Building the Kantorovich potential of four electrons on 9 sites of a honeycomb lattice

A finite lattice model has four electrons, at most one per site. Along two unit vectors at 60°, the sites are A (0,0), B (1,0), C (3,0), D (1,1), E (2,1), F (2,2), G (3,2), H (0,3), J (1,3):

  A B   C
     D E
        F G
     H J

The Coulomb pair energy 100/r is rounded to w = 100, 58, 50, 38, 33, 29, 28, 23 at squared distances r² = 1, 3, 4, 7, 9, 12, 13, 19. The mean occupations are ρ = A 0.5, B 0.2, C 0.6, D 0.2, E 0.7, F 0.7, G 0.4, H 0.2, J 0.5. A plan is a mixture of configurations (lists of occupied sites) with these means, and V is the least mean repulsion of any plan. No quantum state with these occupations has less.

The pair energies are
    B  C   D   E   F   G  H   J
A 100 33  58  38  29  23 33  28
B     50 100  58  38  29 38  33
C         58 100  58  50 33  38
D            100  58  38 58  50
E                100  58 50  58
F                    100 58 100
G                        38  58
H                           100

Given any potential u on the sites, call a configuration's repulsion minus its sum of u its net energy. If c is the lowest of the 126 net energies, averaging gives V ≥ c + Σ u_i ρ_i. Start from the Hartree potential Σ_{j≠i} w_ij ρ_j, rounded: u = A 128, B 203, C 194, D 246, E 243, F 240, G 202, H 196, J 207. The lowest is BEGH, with c = 271 − 203 − 243 − 202 − 196 = −573, so V ≥ −573 + 831.8 = 258.8.

If every lowest configuration has at most k electrons in a set S, but ρ(S) > k, raising u on S by δ gains δ(ρ(S) − k), until a fuller configuration ties. Each step scans many sets for an S with a large gain. It lists the configurations that are lowest, then one that ties with them soonest and its present net energy.
1. S = ACEFG has ρ = 2.9 but gets 2 from BEGH. AEGH has 3 there, at 240 − 128 − 243 − 202 − 196 = −529, so δ = 44. Now u = (172, 203, 238, 246, 287, 284, 246, 196, 207), c = −661, V ≥ 298.4.
2. S = ABCEFJ has ρ = 3.2 but gets 2 from AEGH, BEGH. AEGJ has 3 there, at 263 − 172 − 287 − 246 − 207 = −649, so δ = 12. Now u = (184, 215, 250, 246, 299, 296, 246, 196, 219), c = −685, V ≥ 312.8.
3. S = CEFJ has ρ = 2.5 but gets at most 2 from AEGH, AEGJ, BEGH, BEGJ. ACEF has 3 there, at 358 − 184 − 250 − 299 − 296 = −671, so δ = 14. Now u = (184, 215, 264, 246, 313, 310, 246, 196, 233), c = −713, V ≥ 319.8.
4. S = DEFHJ has ρ = 2.3 but gets 2 from ACEF, AEGJ, BEGJ. AEFH has 3 there, at 308 − 184 − 313 − 310 − 196 = −695, so δ = 18. Now u = (184, 215, 264, 264, 331, 328, 246, 214, 251), c = −749, V ≥ 325.2.
5. S = CEFGHJ has ρ = 3.1 but gets 3 from ACEF, AEFH, AEGJ, BEGJ. CEFH has 4 there, at 399 − 264 − 331 − 328 − 214 = −738, so δ = 11. Now u = (184, 215, 275, 264, 342, 339, 257, 225, 262), c = −782, V ≥ 326.3.
6. S = FJ has ρ = 1.2 but gets 1 from ACEF, AEFH, AEGJ, BEGJ, CEFH. CDFJ has 2 there, at 362 − 275 − 264 − 339 − 262 = −778, so δ = 4. Now u = (184, 215, 275, 264, 342, 343, 257, 225, 266), c = −786, V ≥ 327.1.
7. S = FG has ρ = 1.1 but gets 1 from ACEF, AEFH, AEGJ, BEGJ, CDFJ, CEFH. AEFG has 2 there, at 348 − 184 − 342 − 343 − 257 = −778, so δ = 8. Now u = (184, 215, 275, 264, 342, 351, 265, 225, 266), c = −794, V ≥ 327.9.
8. S = ABCFGHJ has ρ = 3.1 but gets 3 from ACEF, AEFG, AEFH, AEGJ, BEGJ, CDFJ, CEFH. ACFH has 4 there, at 244 − 184 − 275 − 351 − 225 = −791, so δ = 3. Now u = (187, 218, 278, 264, 342, 354, 268, 228, 269), c = −803, V ≥ 328.2.

The lowest configurations can now be mixed into ρ, and such a plan attains the bound:
probability | configuration | repulsion | sum of u
0.2 | ACEF | 33 + 38 + 29 + 100 + 58 + 100 = 358 | 1161
0.2 | BEGJ | 58 + 29 + 33 + 58 + 58 + 58 = 294 | 1097
0.2 | CDFJ | 58 + 58 + 38 + 58 + 50 + 100 = 362 | 1165
0.1 | ACFH | 33 + 29 + 33 + 58 + 33 + 58 = 244 | 1047
0.1 | AEFG | 38 + 29 + 23 + 100 + 58 + 100 = 348 | 1151
0.1 | AEGJ | 38 + 23 + 28 + 58 + 58 + 58 = 263 | 1066
0.1 | CEFH | 100 + 58 + 33 + 100 + 50 + 58 = 399 | 1202
Hence V = 0.2·358 + 0.2·294 + 0.2·362 + 0.1·244 + 0.1·348 + 0.1·263 + 0.1·399 = 328.2, which is 87.89 below the mean field, Σ_{i<j} w_ij ρ_i ρ_j = 416.09. Relative to that 87.89, the gap was 79% initially, 18% after step 2, 3.4% after step 4, 1.3% after step 6 and 0.34% after step 7.

A state with this density exceeds V by its mean net energy above c. The next configurations are ACFJ (1 above), BCFJ (1 above), CDFG (1 above), CDFH (2 above), BEFH (3 above) and AEFJ (4 above), which ties with one other. So any state with this density, quantum or classical, whose repulsion is at most 328.3 has at least 90% of its probability on the nine lowest ones.